Partition function of an Ising antiferromagnet on a Möbius ladder of 8 rungs

Spins σ = ±1 on sites a to p have H = −ΣJσσ′ over 24 bonds.
J = −1: ab, ai, ap, bc, bj, cd, ck, de, dl, ef, em, fg, fn, gh, go, hi, hp, ij, jk, kl, lm, mn, no, op
Bound ln Z at kT = 1.

Bounds are rounded outwards (lower ones down, upper ones up), and the gaps between them come from the printed numbers.

As a trial state, keep only the tree ai, bc, bj, ck, de, dl, em, fg, fn, go, hp, ij, kl, mn, op. Correlations multiply along it, with t = tanh(1) = 0.7616, so the other bonds' J⟨σσ⟩ are: ab via ij, t³; ap via ijbckldemnfgo, −t¹⁴; cd via kl, t³; ef via mn, t³; gh via op, t³; hi via pogfnmedlkcbj, −t¹⁴; jk via bc, t³; lm via de, t³; no via fg, t³. Gibbs–Bogoliubov adds (7t³ − 2t¹⁴)/T to 16 ln 2 + 15 ln cosh(1), so ln Z ≥ 20.645. Retuning the tree's correlations gives 22.000, with dl moving most, to −0.97.

If a random tree contains each bond with probability ρ, then H is the mean of tree models with couplings J/ρ, and convexity bounds ln Z from above. With the two trees
ab, ap, bc, bj, cd, ck, dl, em, fg, fn, hp, ij, lm, no, op
ab, ai, bj, ck, de, ef, em, gh, go, hi, hp, jk, kl, lm, mn
equally likely, ln Z ≤ 16 ln 2 + 6 ln cosh(1) + 9 ln cosh(2) ≤ 25.619. Over all 150,544 spanning trees, ρ is the effective resistance: 56/97 on ai, bj, ck, dl, em, fn, go, hp; about 0.65 on ab, ap, bc, cd, de, ef, fg, gh, hi, ij, jk, kl, lm, mn, no, op. The unrounded values give 25.301.

Any n sites can hold Σρ ≤ n − 1, and within that limit the best ρ evens out |J|/ρ. The densest part is the whole graph, with Σ|J| = 24 for 15 tree bonds. So ln Z ≤ 16 ln 2 + 15 ln cosh(8/5) ≤ 25.293, whatever the signs.

Splitting Z by the relative signs of some spins merges them into one, which feels the sum of their fields. Each line bounds one branch's ln Z with its own best ρ, after any constant ΣJσσ′/T among the merged spins.
a = h: field −b − g − 2i − 2p; 15 ln 2 + 2 ln cosh(2) + 12 ln cosh(5/3) ≤ 25.1501
a = −h: field −b + g; 15 ln 2 + 12 ln cosh(3/2) + 2 ln cosh(1) ≤ 21.5301
a = h = j: field −2b − g − 3i − k − 2p; 14 ln 2 + ln cosh(3) + 2 ln cosh(2) + 10 ln cosh(17/10) ≤ 25.0603
a = h = −j: field −g − i + k − 2p; 14 ln 2 + ln cosh(2) + 10 ln cosh(8/5) + 2 ln cosh(1) ≤ 21.3647
a = −h = j: field −2b + g − i − k; 14 ln 2 + ln cosh(2) + 10 ln cosh(8/5) + 2 ln cosh(1) ≤ 21.3647
a = −h = −j: field g + i + k; 14 ln 2 + 10 ln cosh(3/2) + 3 ln cosh(1) ≤ 19.5599
a = h = j = c: field −3b − d − g − 3i − 2k − 2p; 13 ln 2 + 2 ln cosh(3) + 2 ln cosh(2) + 8 ln cosh(7/4) ≤ 24.97241
a = h = j = −c: field −b + d − g − 3i − 2p; 13 ln 2 + ln cosh(3) + ln cosh(2) + 8 ln cosh(13/8) + 2 ln cosh(1) ≤ 21.27196
a = h = −j = c: field −b − d − g − i − 2p; 13 ln 2 + ln cosh(2) + 8 ln cosh(13/8) + 3 ln cosh(1) ≤ 19.39642
a = h = −j = −c: field b + d − g − i + 2k − 2p; 13 ln 2 + 2 ln cosh(2) + 8 ln cosh(7/4) + 2 ln cosh(1) ≤ 21.22131
a = −h = j = c: field −3b − d + g − i − 2k; 13 ln 2 + ln cosh(3) + ln cosh(2) + 8 ln cosh(13/8) + 2 ln cosh(1) ≤ 21.27196
a = −h = j = −c: field −b + d + g − i; 13 ln 2 + 8 ln cosh(3/2) + 4 ln cosh(1) ≤ 17.58956
a = −h = −j = c: field −b − d + g + i; 13 ln 2 + 8 ln cosh(3/2) + 4 ln cosh(1) ≤ 17.58956
a = −h = −j = −c: field b + d + g + i + 2k; 13 ln 2 + ln cosh(2) + 8 ln cosh(13/8) + 3 ln cosh(1) ≤ 19.39642
The table sums Z over these branches and those of further splits, giving each its own retuned tree for the lower bound. The spins are picked greedily for the upper bound, in an untimed search. Gaps are relative to ln Z − 16 ln 2, which by enumeration is 11.990.
spins merged | ln Z ≥ | ln Z ≤ | gap | time
ah | 22.260 | 25.177 | 24% | 0.1 s
ahj | 22.454 | 25.113 | 22% | 0.2 s
ahjc | 22.651 | 25.051 | 20% | 0.4 s
ahjcl | 22.792 | 24.994 | 18% | 0.7 s
ahjcle | 22.927 | 24.943 | 17% | 1 s
ahjclef | 23.050 | 23.895 | 7.0% | 2 s
ahjclefo | 23.077 | 23.548 | 3.9% | 1 s

Of eight rings of 4 bonds, none is frustrated. Enumeration gives the levels −20 (×16), −18 (×32), −16 (×32), −14 (×224), … and ln Z = 23.080. Bethe's choice ρ = 1 gives 21.501, which the bounds already show to be too low. At other temperatures, without branching, ln Z is bounded as follows.
T | tree ≥ | exact | reweighted ≤
4 | 11.58 | 11.86 | 12.26
2 | 13.53 | 14.37 | 15.46
1/2 | 41.41 | 42.81 | 48.72
1/4 | 81.38 | 82.77 | 96.70